Bose–Bose mixture on the hyperkagome lattice at filling 1/2 + 1/2

Each site of the infinite hyperkagome lattice (corner-sharing triangles in three dimensions) holds any number of bosons a and b, with n = n_a + n_b. A site has 4 neighbours.
H = −Σ_⟨ij⟩ K_ij + Σ u_i, with K_ij = a_i†a_j + ½b_i†b_j + h.c. and u = 10n_a(n_a − 1) + 10n_b(n_b − 1) + 5n_a n_b.
Bound e, the lowest energy per site at mean density ⟨n_a⟩ = 1/2 and ⟨n_b⟩ = 1/2.

Bounds and percentage ranges are rounded outwards (lower ends down, upper ends up), and the tail's coefficients down. Gaps and other percentages come from the printed numbers.

Anderson's bound writes H as a sum of overlapping cluster Hamiltonians h, each at least its lowest level. Single bonds need no chemical potential here. Each h conserves N = Σ n, so small N can be diagonalized (levels at or near the minimum are rounded down, to certified floors). For the tail of large N, h is bounded by a sum of one-site floors, since K_ij ≤ κ_i + κ_j with κ = n_a + ½n_b, and minimizing over the composition gives u ≥ (25/4)n² − 10n. Of the coefficients of n_a and n_b, the lower is used for n.
A bond has h = −K₁₂ + ¼(u₁ + u₂). On |a, b⟩, |ab, 0⟩ (symmetrized) it is [0, −3/2; −3/2, 5/4]. For N = 0…4 the lowest levels, with their (N_a, N_b), are 0, −1.0001 (1, 0), −1.0001 (1, 1), 0.022 (2, 1), 1.603 (2, 2). For whole n the floor is 1.5625n² − 3.5n ≥ 5n − 11.4375 on each end, so h ≥ 5N − 22.875, which is at least 2.125 from N = 5 on. So e ≥ 2 × (−1.0001) ≥ −2.001.

For the star of bonds around a site, let h be 0.59u − 0.89n_a − 1.25n_b at the centre, plus the mean of 0.41u − 0.2n_a − 0.58n_b − 2K over its 4 neighbours. For N = 0…8 the lowest levels, with their (N_a, N_b), are 0, −1.555 (1, 0), −2.114 (1, 1), −2.451 (2, 1), −2.601 (2, 2), −2.6048 (2, 3), −2.453 (3, 3), −2.149 (3, 4), −1.648 (4, 4), and none is below −0.938 from there to N = 12. For whole n the floor is 3.6875n² − 8.79n ≥ 2n − 7.1025 on the centre and 0.64062n² − 1.575n ≥ 2n − 4.95942 on each of 4 tips, so h ≥ 2N − 26.941, which is at least −0.941 from N = 13 on. The stars add up to H with u replaced by u − 1.09n_a − 1.83n_b, so e ≥ 1.46 − 2.6048 ≥ −1.145.

Trial states bound e from above. The best Gutzwiller product of one-site states that was found has probabilities P(0), P(1), … ≈ 0.165, 0.673, 0.159, 0.003, <0.001, … with |⟨a⟩| = 0.56 and |⟨b⟩| = 0.51. From its unrounded amplitudes, on-site energy 1.0351 and hopping −1.7866 give e ≤ −0.751. Products of clusters of 2 sites, holding 1/4 of the bonds, give −0.781. Those of 3 sites, holding 1/2 of the bonds, give −0.825.

In the table, a cluster's bonds first have equal weights within a class, each with its share of its ends. Then each u, n_a, n_b and bond gets its own weight. The chemical potential is optimized for every entry. Sectors up to the listed N are certified one by one, on symmetric states, which hold the lowest level by Perron–Frobenius. A star's rim is the bonds among its tips. Gaps from the reweighted bounds to −0.825 are relative to T = 1.83, the size of the hopping energy in the cluster product.
clusters | sites | N ≤ | states in the largest sector | e ≥ (equal) | e ≥ (reweighted) | gap | seconds
bonds | 2 | 18 | 50 | −2.001 | −2.001 | 64% | 0.7
pairs of adjacent bonds | 3 | 8 | 117 | −1.447 | −1.428 | 33% | 0.5
triangles | 3 | 8 | 42 | −1.385 | −1.385 | 31% | 0.2
stars | 5 | 13 | 3836 | −1.153 | −1.145 | 17% | 6
stars with their rims | 5 | 13 | 9576 | −1.197 | −1.143 | 17% | 15

Once averaged over the lattice's symmetries, a state has the same ⟨n⟩, ⟨u⟩ and ⟨K⟩ throughout each class, and reweighting exploits that. The optimum of the equally weighted stars with their rims has these uncertified averages:
part | averages | its best share of the class's u or K
α: 1 site of degree 4 | ⟨n⟩ = 1.00, ⟨u⟩ = 0.952 | 0.56
β: 4 sites of degree 2 | ⟨n⟩ = 1.00, ⟨u⟩ = 0.877 | 0.44
4 bonds α–β | ⟨K⟩ = 0.99 | 0.95
2 bonds β–β | ⟨K⟩ = 1.16 | 0.05
After reweighting, ⟨u⟩ = 0.939 on sites and ⟨K⟩ = 1.04 on bonds. Leaving the weights of n, of u or of the bonds unoptimized gives −1.160, −1.175 or −1.195. With all weights free, also making equivalent sites agree on every P(n) up to n = 4 gives −1.140. At the reweighted optimum (−1.143) the 5-site cluster has N = 5, and P(n) ≈ 0.157, 0.687, 0.154, 0.002, <0.001, … on a site of degree 4, against 0.162, 0.679, 0.157, 0.002, <0.001, … in the cluster product. Thus −1.140 ≤ e ≤ −0.825, and the Gutzwiller bound is too high by 4.0% to 22% of T.

With the hopping scaled by s, using reweighted triangles:
s | e ≥ | Gutzwiller e ≤
1/4 | −0.098 | 0.000
1/2 | −0.399 | −0.048
3/4 | −0.849 | −0.341
5/4 | −1.971 | −1.224
3/2 | −2.588 | −1.740
2 | −3.884 | −2.860
As e is concave in s, the true hopping energy at s = 1 is at least (−3.884 + 0.825)/1 = −3.059 and at most (−0.825 + 0.098)/0.75 < −0.969.